TM gap above band 4 of a rectangular photonic crystal of square rods, with plane group p2gg

Light in the plane of an infinite crystal obeys −∇²E = (2πν)² εE, for the field perpendicular to the plane, where ν is 1 over the vacuum wavelength. The cell is spanned by perpendicular vectors of lengths 1 and 0.8. With centres in fractional coordinates, ε = 12 in squares of side 0.18 (parallel to the axes) centred at (0.15, 0.6), (0.35, 0.1), (0.65, 0.9) and (0.85, 0.4); and ε = 1 elsewhere. Bound max ν₄(k) and min ν₅(k) over the Brillouin zone.

Bounds, including that on |k|, are rounded outwards (lower ones down, upper ones up). So are the percentages that bound gap/midgap, which come from the printed bounds on ν.

Wave vectors are listed in the reciprocal basis, so exp(2πi G·r) is periodic for integers G = (h, j), and |G|² = h² + 1.5625j². The squares fill f = 4×0.18²/0.8 ≈ 0.1620 of the cell. So ε has mean 2.782 and Fourier coefficients 11 × f F S, where F is the product of sin x/x at x = π × side × each Cartesian component of G, and S is the mean of exp(−2πi G·r) over the centres. These are the first few, with each entry calculated from unrounded values:

G | G² | F | S | coefficient
(1, 0) | 1 | 0.948 | 0 | 0
(0, 1) | 1.5625 | 0.919 | 0 | 0
(1, 1) | 2.5625 | 0.871 | −0.476 | −0.738
(2, 0) | 4 | 0.800 | −0.309 | −0.441
(2, 1) | 5.5625 | 0.735 | 0.559 | 0.732
(0, 2) | 6.25 | 0.699 | 0.309 | 0.385
(1, 2) | 7.25 | 0.662 | −0.769 | −0.908

Write [g] for a function's matrix in the kept plane waves. Ritz's method, with [ε], gives upper bounds. By Cauchy–Schwarz, multiplication by a positive g is at least the operator that is [1/g]⁻¹ on those waves and 0 on the rest. Apply that to g = c − ε, with a constant c > 12. The omitted waves then decouple and see ε = c. So replacing [ε] by c − [1/g]⁻¹ gives lower bounds, so long as each omitted wave has |k + G|² ≥ cν².

Symmetry and time reversal leave 1/4 of the zone, a quadrilateral with corners Γ = (0, 0), X = (1/2, 0), Y = (0, 1/2) and S = (1/2, 1/2). There |k| ≤ 0.801, so c = (least omitted |G| − 0.801)²/0.99², rounded down, serves up to ν = 0.99. Where a coarse search puts the edges:

waves | next G² | c | ν₄ at Γ | ν₅ at (0, 3/8) | time
15 | 6.25 | 2.94 | ≤ 0.621, no lower bound | ≤ 0.899, no lower bound | 5 ms
47 | 18.0625 | 12.1 | [0.471, 0.591] | [0.565, 0.865] | 13 ms
133 | 55.0625 | 44.7 | [0.5807, 0.5885] | [0.831, 0.845] | 42 ms
353 | 140.5625 | 124 | [0.5864, 0.5879] | [0.8400, 0.8427] | 0.5 s

With 353 waves, the symmetry points and corners have:

k | vacuum ν² | ν₄ | ν₅
Γ | 0, 1 (×2), 25/16 (×2) | [0.586, 0.588] | [0.896, 0.900]
X | 1/4 (×2), 29/16 (×4) | [0.570, 0.573] | [0.920, 0.924]
Y | 0.39 (×2), 1.39 (×4) | [0.542, 0.544] | [0.850, 0.854]
S | 0.64 (×4), 2.64 (×4) | [0.483, 0.486] | [0.891, 0.894]

The quadratic form is convex in k. So on a triangle, the top Ritz value in the centre's four lowest states is greatest at a corner, and bounds ν₄ from above. Five triangles give ν₄ ≤ 0.6222:

corners | its ν there
Γ, (0, 1/4), (1/4, 1/4) | 0.6082, 0.5759, 0.5817
Γ, X, (1/4, 1/4) | 0.6048, 0.5959, 0.5821
(0, 1/4), Y, (1/4, 1/4) | 0.5771, 0.5627, 0.5741
(1/4, 1/4), Y, S | 0.5767, 0.5849, 0.5074
(1/4, 1/4), X, S | 0.5722, 0.6222, 0.5147

For ν₅, take the lower-bound form, replace it by its tangent in k at the centre, and add a large penalty, of rank four, on its own four lowest states there. The least eigenvalue is then at most ν₅², and concave in k, so it's least at a corner. Five triangles give ν₅ ≥ 0.8106, as the worst cell keeps the better bound that the same test gave on a larger cell, from which it was cut:

corners | its ν there | bound kept from a larger cell
Γ, Y, (1/4, 1/4) | 0.8583, 0.7975, 0.8538 | 0.8106 on Γ, Y, S
Γ, X, (1/4, 1/4) | 0.8600, 0.8957, 0.8494 | –
(1/4, 1/4), Y, (1/4, 1/2) | 0.8472, 0.8268, 0.8593 | –
(1/4, 1/4), (1/4, 1/2), S | 0.8467, 0.8614, 0.8756 | –
(1/4, 1/4), X, S | 0.8577, 0.8750, 0.8461 | –

Now bisect the worst cell repeatedly, each half keeping its parent's bound if that is better.

triangles | max ν₄ ≤ | min ν₅ ≥ | gap/midgap ≥ | time
2 + 2 | 0.6564 | 0.7914 | 18.6% | 0.2 s
5 + 5 | 0.6222 | 0.8106 | 26.2% | 0.5 s
20 + 20 | 0.5901 | 0.8389 | 34.8% | 2.4 s
80 + 80 | 0.5879 | 0.8400 | 35.3% | 10 s

So 0.5879 < ν < 0.8400 has no TM mode. Conversely ν₄ ≥ 0.5864 at Γ and ν₅ ≤ 0.8427 at (0, 3/8), which encloses both edges and limits the ratio to 35.9%. Before rounding, the cutoff's uncertainty in those two levels makes up nearly all of the enclosures' combined width. Those two Ritz states hold 93% and 55% of their electric energy where ε = 12.

TE modes fill this gap: band 2 runs from below 0.434 at X to above 0.78 at Γ and band 3 runs from below 0.722 at S to above 0.989 at X.

With 147 waves and other sizes:

side | max ν₄ | min ν₅
0.15 | [0.633, 0.649] | [0.917, 0.935]
0.17 | [0.593, 0.607] | [0.856, 0.876]
0.19 | [0.562, 0.573] | [0.792, 0.813]
0.21 | [0.537, 0.546] | [0.730, 0.750]

Raising ε anywhere lowers every frequency, so 0.649 < ν < 0.73 stays free of TM modes even if each side errs independently by up to 0.03.